The two lowest ³D levels of Ar¹⁴⁺, by Lehmann's method

Ar¹⁴⁺ has four electrons around a clamped point nucleus of charge Z = 18. In the continuum, H = Σᵢ(pᵢ²/2 − 18/rᵢ) + Σᵢ<ⱼ 1/rᵢⱼ hartree. The sector ³D has spin 1, L = 2 and even parity, with multiplets at E₁ ≤ E₂ ≤ …. Enclose E₁ and E₂.

Bounds and ranges are rounded outwards (lower ends down, upper ends up), with c and η rounded up. Gaps and the last table's ranges come from the printed numbers.

For a large nuclear charge Z, first-order perturbation theory gives:
order as Z → ∞ | configuration | energy | at Z = 18
1 | 98.2% 1s²2s3d and 1.8% 1s²2p3p | −(85/72)Z² + 1.3399Z | −358.38
2 | 98.2% 1s²2p3p and 1.8% 1s²2s3d | −(85/72)Z² + 1.3922Z | −357.44
3 | 99.7% 1s²2s4d, 0.3% 1s²2p4p and traces of others | −(37/32)Z² + 1.2043Z | −352.95

Lehmann's method needs a proved count of the ³D levels below some ρ. Bazley's inequality 1/r₁₂ ≥ P(P r₁₂ P)⁻¹P gives solvable Hamiltonians below H, where P projects on pairs from a set of hydrogenic and compact Slater-type orbitals. All omitted orbitals of each l are lowered to the first of them (marked ≥) and feel no repulsion, so the lowest state that uses one is infinitely degenerate, and caps every bound.
orbitals | states | cap (core + omitted orbitals) | E₁ ≥ | E₂ ≥ | E₃ ≥
no repulsion | – | – | −382.5 | −382.5 | −374.625
1s–2s, 2p–4p, 3d–4d, 4f | 1080 | ²S + ≥5d at −356.611 | −363.113 | −362.306 | −357.490
1s–2s, 2p–4p, 3d–4d, 4f + 2 compact | 2127 | ²S + ≥5d at −354.353 | −360.858 | −360.124 | −355.234
1s–3s, 2p–4p, 3d–5d, 4f + 5 compact | 10685 | ²P° + ≥5p at −352.525 | −360.039 | −359.326 | −354.391
1s–3s, 2p–4p, 3d–5d, 4f + 14 compact | 75295 | ²P° + ≥5p at −352.118 | −359.626 | −358.776 | −354.009

From above, 500 Gaussians exp(−Σ aᵢⱼ rᵢ·rⱼ) times (uₓ + iu_y)(vₓ + iv_y), with u and v linear in the rᵢ, projected on ³D, give E₁ ≤ −359.2172 and E₂ ≤ −358.3413. E₁ and E₂ are at least 0.44 apart; E₂ and E₃ are at least 4.3 apart. So exactly two levels lie below ρ = −354.009.

If (H − x)(H − ρ)/(H + c) is negative on a j-dimensional trial space, with H + c > 0, at least j levels lie between x and ρ. For normalized Ritz vectors ψᵢ with values Uᵢ, the inverse is needed only on Rᵢ = (H − Uᵢ)ψᵢ, and only from above (Goerisch). Split H into kinetic and potential energy, T + V. In this sector H ≥ −359.626, so a dilation gives 0.89T + V ≥ −359.626/0.89. Hence H + c ≥ 0.11(T + 40) for c = 408.5 ≥ 0.11 × 40 + 359.626/0.89. Heat kernels then give a matrix η ≥ ⟨Rᵢ,(T + 40)⁻¹Rⱼ⟩. As (ρ + c)/0.11 ≤ 496, level i loses about 496ηᵢᵢ/(ρ − Uᵢ) while that is well below the spacings. Otherwise a higher vector's loss can drag down the levels beneath it. The proved bounds solve the whole 2×2 problem, in ball arithmetic.
15 Gaussians (3.8 s): U = −358.584, −353.048. The last isn't below ρ, so this count gives no lower bound.
50 Gaussians (17 s):
  U₁ = −359.152, ‖R₁‖² = 7870, η₁₁ = 0.0525, proved E₁ ≥ −365.70
  U₂ = −358.229, ‖R₂‖² = 9310, η₂₂ = 0.0746, proved E₂ ≥ −363.73
180 Gaussians (160 s):
  U₁ = −359.214, ‖R₁‖² = 2260, loss ≈ 496 × 0.00310/5.21 = 0.30, proved E₁ ≥ −359.507
  U₂ = −358.338, ‖R₂‖² = 2190, loss ≈ 496 × 0.00317/4.33 = 0.36, proved E₂ ≥ −358.698
500 Gaussians (1300 s):
  U₁ = −359.2172, ‖R₁‖² = 653, loss ≈ 496 × 1.88×10⁻⁴/5.21 = 0.018, proved E₁ ≥ −359.2351
  U₂ = −358.3413, ‖R₂‖² = 641, loss ≈ 496 × 2.20×10⁻⁴/4.33 = 0.025, proved E₂ ≥ −358.3665

Lower bounds with 500 Gaussians, and gaps relative to binding energies of about 12.7 and 11.8:
method | E₁ | E₂
comparison Hamiltonian | −359.626 (3.2%) | −358.776 (3.7%)
Lehmann without the weight 1/(H + c) | −507 (1200%) | −485 (1100%)
one vector, ρ = the next comparison level | −359.402 (1.5%) | −358.3665 (0.21%)
one vector, ρ = the bound just proved for the level above | −359.3149 (0.77%) | −358.3665 (0.21%)
both vectors together | −359.2351 (0.14%) | −358.3665 (0.21%)
For E₁, moving ρ from −358.776 to −354.009 by including the higher vector narrows the gap by a factor of 10.

The ³D continuum starts at the lowest ²S level of Ar¹⁵⁺, which a separate calculation puts in [−346.500, −346.498]. The best enclosures follow, with each binding energy also written as 112.5/ν². The last two columns are the trial states', and uncertified.
i | Eᵢ | Eᵢ − E₁ | binding | ν | ⟨Σrᵢ⟩ | repulsion
1 | [−359.2351, −359.2172] | 0 | [12.717, 12.738] | [2.9718, 2.9743] | 1.22 | 22.44
2 | [−358.3665, −358.3413] | [0.850, 0.894] | [11.841, 11.869] | [3.0787, 3.0824] | 1.28 | 23.25